Kambe's coupling scheme for a Heisenberg magnet on two triangles that share a side

Site i has spin sᵢ and spin vector Sᵢ (ħ = 1). Find the lowest eigenvalue E₀, and the fields h at which the magnetization jumps when −hΣᵢ Sᵢᶻ is added, for
  (a) H = S₁·S₃ + S₁·S₄ + S₂·S₃ + S₂·S₄ + S₃·S₄, with all spins 1
  (b) H = −S₁·S₃ + 2S₁·S₄ − S₂·S₃ + 2S₂·S₄ + 2S₃·S₄, with all spins 3/2
  (c) H = 6S₁·S₃ + S₁·S₄ + 6S₂·S₃ + S₂·S₄ + S₃·S₄, with spin 1/2 on sites 1 and 2; 1 on sites 3 and 4
  (d) H = S₁·S₃ + 2S₁·S₄ + S₂·S₃ + 2S₂·S₄ + 2S₃·S₄, with all spins 1/2

(a) Let A = S₁ + S₂, B = A + S₃, S = B + S₄. Then
  H = A·S₃ + B·S₄ = −(1/2)A² + (1/2)S² − 2.
These squares commute, a group of spin p has the square p(p + 1), and only the triangle rule ties their spins. For each spin of each group, keep the least sum of the terms within it, with the spins of its two parts that reach it:
  For A, spin 0 gives 0; 1 gives −1; 2 gives −3
  For B, spin 0 from (1, 1) gives −1; 1 from (2, 1) gives −3; 2 from (2, 1) gives −3; 3 from (2, 1) gives −3
  For S, spin 0 from (1, 1) gives −3; 1 from (1, 1) gives −3 + 1 = −2; 2 from (1, 1) gives −3 + 3 = 0; 3 from (2, 1) gives −3 + 6 = 3; 4 from (3, 1) gives −3 + 10 = 7

So E₀ = −3 − 2 = −5, at total spin 0. Every square is at its own optimum. The slopes of the lower convex hull of the last line are the fields: the magnetization jumps to 1 at h = 1, to 2 at h = 2, to 3 at h = 3 and to 4 at h = 4.

(b) With the same groups,
  H = −A·S₃ + 2B·S₄ = (1/2)A² − (3/2)B² + S² − 15/8.
The least partial sums are
  For A, spin 0 gives 0; 1 gives 1; 2 gives 3; 3 gives 6
  For B, spin 1/2 from (1, 3/2) gives 1 − 9/8 = −1/8; 3/2 from (0, 3/2) gives −45/8; 5/2 from (1, 3/2) gives 1 − 105/8 = −97/8; 7/2 from (2, 3/2) gives 3 − 189/8 = −165/8; 9/2 from (3, 3/2) gives 6 − 297/8 = −249/8
  For S, spin 0 from (3/2, 3/2) gives −45/8; 1 from (5/2, 3/2) gives −97/8 + 2 = −81/8; 2 from (7/2, 3/2) gives −165/8 + 6 = −117/8; 3 from (9/2, 3/2) gives −249/8 + 12 = −153/8; 4 from (9/2, 3/2) gives −249/8 + 20 = −89/8; 5 from (9/2, 3/2) gives −249/8 + 30 = −9/8; 6 from (9/2, 3/2) gives −249/8 + 42 = 87/8

So E₀ = −153/8 − 15/8 = −21, at total spin 3. Minimizing each square separately would give −39, 86% too low. The magnetization jumps to 4 at h = 8, to 5 at h = 10 and to 6 at h = 12.

(c) With the same groups,
  H = 6A·S₃ + B·S₄ = −3A² + (5/2)B² + (1/2)S² − 7.
The least partial sums are
  For A, spin 0 gives 0; 1 gives −6
  For B, spin 0 from (1, 1) gives −6; 1 from (1, 1) gives −6 + 5 = −1; 2 from (1, 1) gives −6 + 15 = 9
  For S, spin 0 from (1, 1) gives −1; 1 from (0, 1) gives −6 + 1 = −5; 2 from (1, 1) gives −1 + 3 = 2; 3 from (2, 1) gives 9 + 6 = 15

So E₀ = −5 − 7 = −12, at total spin 1. Minimizing each square separately would give −13, 8.3% too low. The magnetization jumps to 2 at h = 7 and to 3 at h = 13.

(d) With the same groups,
  H = A·S₃ + 2B·S₄ = −(1/2)A² − (1/2)B² + S² − 9/8.
The least partial sums are
  For A, spin 0 gives 0; 1 gives −1
  For B, spin 1/2 from (1, 1/2) gives −1 − 3/8 = −11/8; 3/2 from (1, 1/2) gives −1 − 15/8 = −23/8
  For S, spin 0 from (1/2, 1/2) gives −11/8; 1 from (3/2, 1/2) gives −23/8 + 2 = −7/8; 2 from (3/2, 1/2) gives −23/8 + 6 = 25/8

So E₀ = −11/8 − 9/8 = −5/2, at total spin 0. Minimizing each square separately would give −4, 60% too low. The magnetization jumps to 1 at h = 1/2 and to 2 at h = 4.